Enclosing the natural occupation numbers of hydrogen peroxide

Hydrogen peroxide, HOOH, is a chain H–O–O–H with dihedral angle τ (0° is cis), with its middle bond along z. It has O–H = 0.97 Å, O–O = 1.44 Å, ∠HOO = 100° and τ = 121°. Ĥ is the Coulomb Hamiltonian of 8 electrons (10 more are frozen) in 8 orbitals: 3a² 4a² 5a² 4b² of Hartree–Fock (RHF) in cc-pVDZ, and the span of their 4 most occupied MP2 natural virtuals. Its rounded integrals define a finite-basis problem, not the continuum one. Energies are in mEh, with totals counted from E(RHF) = −150.784 Eh. The Fock levels are 3a −699 (80% on O), 4a −603 (99% on O), 5a −513 (96% on O), 4b −469 (98% on O), 5b 420 (99% on O), 6b 975, 6a 1163 and 7b 1212. Percentages are uncertified weights of orbitals on sets of like atoms and, below, of vectors in excitations i → a of the RHF determinant (only the largest are listed).

ψ is the lowest of 900 ¹A states (in C₂), and n₁ ≥ … ≥ n₈ are the eigenvalues of its spin-summed one-electron density matrix. Given sharp floors L under its energy and β under the next level, bound them from the energies E and occupations of trial states φ: the normalized Møller–Plesset wavefunctions through a given order. Bounds are rounded outwards. Widths are taken from the printed bounds; other table entries, intermediate steps and diagnostics use unrounded values.

As an exception, sums of occupations come from their rounded bounds. The margin (±) from Weyl's inequality is rounded up.

The second ¹A level (94% 4b → 5b), rounded down, is β = 262. A verified Cholesky factorization of Ĥ − β plus a rank-one term proves that only ψ lies below it (this step needs the whole matrix, and is not timed below). A converged Temple bound gives L ≈ −94.314. By Eckart, the angle between φ and ψ has sin²θ ≤ (E − L)/(β − L). Half of any orbital's occupation is a probability, sin²α, and no measurement separates two states by more than their angle, so α moves by at most θ. By min–max this holds for each n_k.

Order 2 lies 0.54212 above L, so θ ≤ arcsin √(0.54212/356.314) ≈ 0.03902. Its n₅ = 0.0450 has α = 0.1505, so ψ's lies between 2 sin²(0.1505 − θ) and 2 sin²(0.1505 + θ), in [0.024, 0.072]. Its n₄ = 1.9570 has α = 1.4236, so ψ's lies between 2 sin²(1.4236 − θ) and 2 sin²(1.4236 + θ), in [1.931, 1.977]. Weyl's inequality with the trace distance gives only n₅ = 0.0450 ± 0.0781, which does not even prove it positive. The last column divides by the uncertified true n₅ = 0.0512.
φ | dimension | ms to find φ | E − L | θ ≤ | true θ (uncertified) | n₄ of φ | of ψ | n₅ of φ | of ψ | width/n₅
RHF | 1 | <0.1 | 94.3 | 0.541 | 0.20 | 2 | [1.470, 2] | 0 | [0, 0.530] | 10
order 1 | 83 | 0.6 | 5.89 | 0.129 | 0.052 | 1.9661 | [1.868, 2] | 0.0349 | [0, 0.134] | 2.6
order 2 | 613 | 1 | 0.542 | 0.0391 | 0.018 | 1.9570 | [1.931, 1.977] | 0.0450 | [0.024, 0.072] | 0.94
order 3 | 893 | 1 | 0.0749 | 0.0145 | 0.0071 | 1.9535 | [1.944, 1.962] | 0.0488 | [0.040, 0.059] | 0.37
order 4 | 900 | 2 | 0.0115 | 0.00570 | 0.0030 | 1.9522 | [1.9486, 1.9557] | 0.0503 | [0.0468, 0.0540] | 0.14
order 6 | 900 | 2 | 0.000367 | 0.00102 | 0.00064 | 1.9515 | [1.9509, 1.9522] | 0.0511 | [0.0504, 0.0518] | 0.027

With order 6's θ ≤ 0.00102:
occupation | φ's natural orbital | in φ | α | in ψ
n₁ | 76% 3a | 1.9911 | 1.5040 | [1.99081, 1.99136]
n₂ | 71% 5a | 1.9895 | 1.4982 | [1.98918, 1.98978]
n₃ | 100% 4b | 1.9840 | 1.4814 | [1.98368, 1.98441]
n₄ | 53% 4a | 1.9515 | 1.4145 | [1.9509, 1.9522]
n₅ | 99% 5b | 0.0511 | 0.1605 | [0.0504, 0.0518]
n₆ | 100% 6a | 0.0141 | 0.0841 | [0.01377, 0.01446]
n₇ | 100% 7b | 0.0097 | 0.0698 | [0.00944, 0.01001]
n₈ | 99% 6b | 0.0089 | 0.0668 | [0.00863, 0.00918]

The weak occupations, from n₅ on, add up to [0.0822, 0.0855], while 8 less the others gives [0.0822, 0.0855]. Between 0.02 and 1.98, a common rule for choosing active orbitals, lie n₄ to n₅, and provably no others. Lowering L by 0.1 would widen n₅ to [0.041, 0.063], by 1 to [0.023, 0.090] and by 10 to [0, 0.206].

Varying O–O, with new orbitals, order 6 gives:
O–O | E − L | β − L | θ ≤ | n₄ of φ | of ψ | n₅ of φ | of ψ
1.30 Å | 9.63×10⁻⁵ | 501 | 0.000439 | 1.9714 (4a) | [1.97114, 1.97157] | 0.0306 (5b) | [0.03038, 0.03082]
1.44 Å | 0.000367 | 356 | 0.00102 | 1.9515 (4a) | [1.9509, 1.9522] | 0.0511 (5b) | [0.0504, 0.0518]
1.70 Å | 0.00188 | 191 | 0.00314 | 1.8832 (5a) | [1.8802, 1.8862] | 0.1204 (5b) | [0.1174, 0.1234]
1.90 Å | 0.00353 | 119 | 0.00545 | 1.7927 (5a) | [1.786, 1.800] | 0.2109 (5b) | [0.204, 0.218]

So n₅ rises at each step from 1.30 Å to 1.90 Å.